Young-diagram inequalities for an SU(3) strip with two sites, one triangle and two pentagons per cell

For each n ∈ ℤ, the sites aₙ and bₙ have three states (colours), P swaps two sites, and

H = Σₙ [P(aₙ, bₙ) + P(aₙ, bₙ₊₁) + P(aₙ, aₙ₊₂) + P(bₙ, aₙ₊₂)].

Bound the ground-state energy per cell, e, in exact rationals.

Bounds and percentage ranges are rounded outwards (lower ends down, upper ends up), but values after ≈ are rounded to the nearest. The gap and percentages come from the printed bounds.

Averaged over n, let x = ⟨P(aₙ, bₙ)⟩, y = ⟨P(aₙ, bₙ₊₁)⟩, z = ⟨P(aₙ, aₙ₊₂)⟩ and u = ⟨P(bₙ, aₙ₊₂)⟩, so that e = x + y + z + u. A block here is two groups of sites, with one coupling inside each and one between them. The sum P(A) of all swaps in a group equals Σ(column − row) over the boxes of its Young diagram, which has at most three rows and is written by row lengths. The swaps across are P(A; B) = P(A ∪ B) − P(A) − P(B), and α⊗β → γ gives the diagrams of A, B and A ∪ B. A block's lowest level is a linear inequality on the means, and a linear program combines these.

Single bonds give x ≥ −1, y ≥ −1, z ≥ −1 and u ≥ −1, so e ≥ −1 − 1 − 1 − 1 = −4. Such blocks of three gain nothing in x, y, z and u alone.

Blocks of four sites:
- P(a₁, a₂, a₄; b₂) is least for [21]⊗[1] → [211], at −2 − 0 = −2, so x + y + u ≥ −2 (the last optimum had −3).
- P(a₁, b₃, a₅; a₃) is least for [21]⊗[1] → [211], at −2 − 0 = −2, so x + 2z ≥ −2 (was −3).
- P(a₁, b₁, b₄; a₃) is least for [21]⊗[1] → [211], at −2 − 0 = −2, so y + z + u ≥ −2 (was −3).
Then e = (2/3)(x + y + u) + (1/3)(x + 2z) + (1/3)(y + z + u) ≥ −4/3 − 2/3 − 2/3 = −8/3 ≈ −2.6667. An optimal point is x = −2/3, y = −2/3, z = −2/3, u = −2/3.

Blocks of five sites:
- P(a₁, b₁, b₃, b₄; a₃) is least for [22]⊗[1] → [221], at −2 − 0 = −2, tied with [31]⊗[1] → [311], so x + y + z + u ≥ −2 (was −8/3).
Then e = (x + y + z + u) ≥ −2. An optimal point is x = −1/3, y = −1/3, z = −1/3, u = −1. Such blocks of six gain nothing in x, y, z and u alone.

All two-group blocks of up to six among nine consecutive sites (ordered a₁, b₁, a₂, …), with 16 unknowns, give e ≥ −1.9661 from 15 inequalities, a separate certificate that is not printed.

From above, take products of antisymmetrized blocks. A swap is −1 inside one, and between blocks its mean is the chance of equal colours. Periods of 1, 2, 3 and 4 cells were searched.
- Single sites, repeated every three cells: give colour 1 to a₁, b₃, colour 2 to b₁, a₂ and colour 3 to b₂, a₃. Then x = 0, y = 0, z = 0 and u = 0, so e ≤ 0.
- Pairs, repeated every three cells: antisymmetrize a₁b₂ in colours {1, 2} and a₃b₃ in colours {1, 2}; give colour 3 to b₁, a₂. Then x = (2×0 − 1)/3 = −1/3, y = (−1 + 2×0)/3 = −1/3, z = (1/2 + 2×0)/3 = 1/6 and u = (2×0 + 1/2)/3 = 1/6, so e ≤ −1/3 ≈ −0.3333.
- Up to three sites, repeated every three cells: antisymmetrize a₁b₁a₃ in a singlet and a₂b₂b₃ in a singlet. Then x = (−2×1 + 1/3)/3 = −5/9, y = (2×1/3 − 1)/3 = −1/9, z = (−1 + 2×1/3)/3 = −1/9 and u = (−1 + 2×1/3)/3 = −1/9, so e ≤ −8/9 ≈ −0.8889.

Numerically, weighted clusters of 9 sites certify e ≥ −1.730 (0.8 s), and a matrix-product state of bond dimension 32 certifies e ≤ −1.387 (3 s). The gap between the rational bounds −1.9661 (from all two-group blocks) and −8/9 is 1.08, about 40% of the best upper bound's depth below the infinite-temperature energy of 4/3. By the numerical bounds, the rational lower bound's own error is 21 to 54% of that gap.

The matrix-product state has x = −0.667, y = −0.239, z = −0.142 and u = −0.340 (uncertified).

With coupling J on the u bonds, e = x + y + z + Ju. Keep to coupled pairs. Other blocks then matter too:
- P(b₁, b₂, a₃; a₁) is least for [21]⊗[1] → [211], at −2 − 0 = −2, so x + y + z ≥ −2.

J | optimal x, y, z, u | e ≥
0 to 1 | −1, −1, 0, 0 | −2
1 to 4 | −1/2, −1/2, 0, −1 | −1 − J